How much charge puts NeF¹⁸⁺'s 3dδ level at −12.5?

An electron in ℝ³ has H = −½Δ − λ(10/r_A + 9/r_B) in atomic units, with A and B fixed 0.3 apart. 3dδ is the lowest level with axial angular momentum 2. We enclose the coupling λ at which its energy is −12.5.

Bounds are rounded outwards (lower ones down, upper ones up), and the denominator ⟨P·WP⟩ is rounded down. Gaps come from the printed bounds.

Put ξ = (r_A+r_B)/0.3, η = (r_B−r_A)/0.3 and ψ = (x+iy)²e^(−0.75ξ)P(ξ,η), with AB along z. Times 2r_Ar_B, the equation becomes LP = λWP, with W = 5.7ξ + 0.3η ≥ 5.4 and
LP = −(ξ²−1)(P_ξξ − 1.5P_ξ) − 6ξ(P_ξ − 0.75P) − (1−η²)(P_ηη − 0.5625P) + 6ηP_η.
L is symmetric for the weight [(ξ²−1)(1−η²)]²e^(−1.5ξ), under which ξ and η are independent, with ⟨ξ⟩ = 145/39, ⟨ξ²⟩ = 619/39, ⟨ξ³⟩ = 9023/117, ⟨ξ⁴⟩ = 148199/351, ⟨η²⟩ = 1/7, ⟨η⁴⟩ = 1/21, ⟨η⁶⟩ = 5/231 and ⟨η⁸⟩ = 5/429.

λ is the lowest eigenvalue of this problem, and Temple's bound needs a floor ρ under the second. The values of 1/λ are the eigenvalues of the attraction relative to −½Δ + 12.5. For one charge Z they are (1/5)Z times 1/3 (once), 1/4, 1/5, …, from hydrogen's levels at m = 2. By Weyl's inequality, the sum's second is at most A's second plus B's first. So 1/λ₂ ≤ (2)(1/4) + (9/5)(1/3), and ρ = 10/11 will do. Adding the two top ones already gives λ ≥ 15/19.

L acts as
L(1) = 0.5625 + 4.5ξ − 0.5625η²,
L(ξ) = −1.5 − 5.4375ξ + 6ξ² − 0.5625ξη²,
L(η²) = −2 + 14.5625η² + 4.5ξη² − 0.5625η⁴,
L(η) = 6.5625η + 4.5ξη − 0.5625η³,
so P = 53 + ξ + 2η + 2η² has LP = 24.3125 + 233.0625ξ + 13.125η + 6ξ² + 9ξη − 0.6875η² + 8.4375ξη² − 1.125η³ − 1.125η⁴ and WP = 302.1ξ + 15.9η + 5.7ξ² + 11.7ξη + 0.6η² + 11.4ξη² + 0.6η³.
Then ⟨P·LP⟩/⟨P·WP⟩ ≈ 57059.135/70278.017, the mean, is between 0.811905 and 0.811906, so λ ≤ 0.811906. The residual f = LP − 0.81WP is
24.3125 − 11.6385ξ + 0.246η + 1.383ξ² − 0.477ξη − 1.1735η² − 0.7965ξη² − 1.611η³ − 1.125η⁴.
Averaged over η, f² is about 580.506 − 566.138ξ + 204.802ξ² − 32.5068ξ³ + 1.91269ξ⁴, and its exact coefficients give ⟨f²⟩ ≤ 26.9. The variance is at most ⟨f²/W⟩/⟨P·WP⟩, and W ≥ 5.4 puts that under 26.9/(5.4×70278.017) ≤ 7.09×10⁻⁵. Temple's bound, mean − variance/(ρ − mean), is λ ≥ 0.811905 − 7.09×10⁻⁵/(10/11 − 0.811906) ≥ 0.81117.

Goerisch's device recovers what W ≥ 5.4 wastes: for any polynomial w, ⟨f²/W⟩ ≤ 2⟨fw⟩ − ⟨Ww²⟩ + ⟨(f−Ww)²⟩/5.4. From 4.99 at w = 0, the best w of degrees (0,1) in ξ and η gives 4.05 (λ ≥ 0.811312), (1,2) gives 3.09 (λ ≥ 0.811452), (1,4) gives 3.08 (λ ≥ 0.811454), (2,6) gives 1.73 (λ ≥ 0.811651) and (4,8) gives 1.30 (λ ≥ 0.811714).

At w = 0, dropping any term but the 53 from 53 + ξ + 2η + 2η² leaves [0.8094, 0.8122] without ξ, [0.8104, 0.8120] without 2η² and [0.8105, 0.8120] without 2η.

Lehmann's method maximizes Temple's bound over all P of given degrees in ξ and η, still with ρ = 10/11. The small w has the same degrees as P, and the large w, which the gap refers to, one more in ξ and two more in η. Each row raises whichever degree turns out to help more.
degrees | λ ≥ (small w) | λ ≥ (large w) | λ ≤ | gap/λ | time
(0,0) | 0.8080 | 0.8105 | 0.8123 | 0.22% | 2 ms
(1,0) | 0.81010 | 0.81135 | 0.81200 | 0.080% | 3 ms
(2,0) | 0.81039 | 0.81150 | 0.81199 | 0.060% | 5 ms
(2,1) | 0.81104 | 0.81164 | 0.81192 | 0.034% | 10 ms
(2,2) | 0.811798 | 0.811837 | 0.811887 | 0.0062% | 20 ms
(3,2) | 0.811859 | 0.811870 | 0.811884 | 0.0017% | 40 ms
(4,2) | 0.8118757 | 0.8118789 | 0.8118835 | 0.00057% | 60 ms
(5,2) | 0.8118803 | 0.8118816 | 0.8118834 | 0.00022% | 90 ms

By scaling, charges 10 and 9 at the distance 0.3λ have the energy (−12.5)/λ². By the virial theorem, distance times energy falls as they part, so NeF¹⁸⁺ at 0.3 has 3dδ below (−12.5)/0.811884 ≤ −15.39.